Frustrating spins 3/2 on a 6-site fragment of the triangular lattice

All 6 sites have spin s = 3/2. H = Σ J Sᵢ·Sⱼ over 7 bonds:
J = 1 on 1–3, 2–3, 3–4, 3–5, 5–6
J = x on 1–2, 2–5
As x rises from 0, bound the first point x* at which the ground state's total spin changes.

Bounds are rounded outwards (lower ones down, upper ones up), and the intercepts and slopes of the states' lines are rounded up. Percentages come from the printed bounds.

Write H = A + xB. For x ≤ 0, Lieb–Mattis applies to the sublattices {1,2,4,5} and {3,6}, of spins 4×3/2 = 6 and 2×3/2 = 3, so S = 3. Let E be the lowest energy with S = 3, and F that of the other 9 sectors. Certified diagonalization (<0.1 s) gives, at x = 0:
S | multiplets | energy ≥ | slope ⟨B⟩ ≤
0 | 34 | −9.182 | −4.537
1 | 90 | −10.624 | −2.261
2 | 120 | −12.087 | 0.529
3 | 120 | −13.561 | 4.216
4 | 96 | −12.638 | 4.007
5 | 64 | −11.030 | 4.107
6 | 35 | −8.459 | 4.476
The 3 sectors left out have energy ≥ −2.961.

Split B into solvable pieces, with S(…) summing spins:
  S₂·S(1,5) ≥ −(3/2)×(3 + 1) = −6
So B ≥ −6. By Weyl, F ≥ −12.638 − 6x while E's state at x = 0 gives E ≤ −13.56 + 4.216x, so x* ≥ 0.922/10.216 ≥ 0.0902.

E and F are concave, so they lie above their chords and below their states' lines ⟨A⟩ + x⟨B⟩. The spin holds while one of E's lines is under F's chords, and has changed once one of F's lines is under E's chords. A coarse scan first finds the spin changed at x = 0.5, so start there.
x = 0.5: E ≥ −11.801 with line −12.329 + 1.057x, and F ≥ −12.206 (S = 2) with line −11.515 − 1.38x.
  −13.56 + 4.216x minus F's chord is −0.922 at 0 and 0.754 at 0.5, so x* ≥ 0.5×0.922/1.676 ≥ 0.27.
  −11.515 − 1.38x minus E's chord is 2.046 at 0 and −0.404 at 0.5, so x* ≤ 0.5×2.046/2.45 ≤ 0.42.
x = 0.35: E ≥ −12.17 with line −13.365 + 3.419x, and F ≥ −12.077 (S = 2) with line −11.91 − 0.474x.
  [0, 0.35] is safe: at worst, at 0.35, −12.168 < −12.077.
  −13.365 + 3.419x minus F's chord is −0.09135 at 0.35 and 0.5505 at 0.5, so x* ≥ 0.35 + 0.15×0.09135/0.64185 ≥ 0.371.
  −11.91 − 0.474x minus E's chord is 0.0941 at 0.35 and −0.346 at 0.5, so x* ≤ 0.35 + 0.15×0.0941/0.4401 ≤ 0.383.
x = 0.39: E ≥ −12.0393 with line −13.2294 + 3.0516x, and F ≥ −12.0986 (S = 2) with line −11.8463 − 0.6466x.
  −13.2294 + 3.0516x minus F's chord is −0.08434 at 0.35 and 0.059324 at 0.39, so x* ≥ 0.35 + 0.04×0.08434/0.143664 ≥ 0.3734.
  −11.8463 − 0.6466x minus E's chord is 0.09739 at 0.35 and −0.059174 at 0.39, so x* ≤ 0.35 + 0.04×0.09739/0.156564 ≤ 0.3749.
x = 0.374: E ≥ −12.0895 with line −13.2928 + 3.2176x, and F ≥ −12.0888 (S = 2) with line −11.8743 − 0.5732x.
  [0.35, 0.374] is safe: at worst, at 0.374, −12.0894 < −12.0888.
  −13.2928 + 3.2176x minus F's chord is −0.0006176 at 0.374 and 0.060664 at 0.39, so x* ≥ 0.374 + 0.016×0.0006176/0.0612816 ≥ 0.3741.
  −11.8743 − 0.5732x minus E's chord is 0.0008232 at 0.374 and −0.058548 at 0.39, so x* ≤ 0.374 + 0.016×0.0008232/0.0593712 ≤ 0.3743.

So 0.3741 ≤ x* ≤ 0.3743. The width is 0.053% of the lower end, and Weyl's bound reached 24% of that end. To first order in x, S = 2 would cross at (−12.087 + 13.561)/(4.216 − 0.529) ≈ 0.400. Classical spins start to cant near 0.333. Further diagonalization finds a ground state with S = 2 at x = 0.375 and 0.5; S = 0 at x = 1, 1.5, 2, 3, 5 and 10.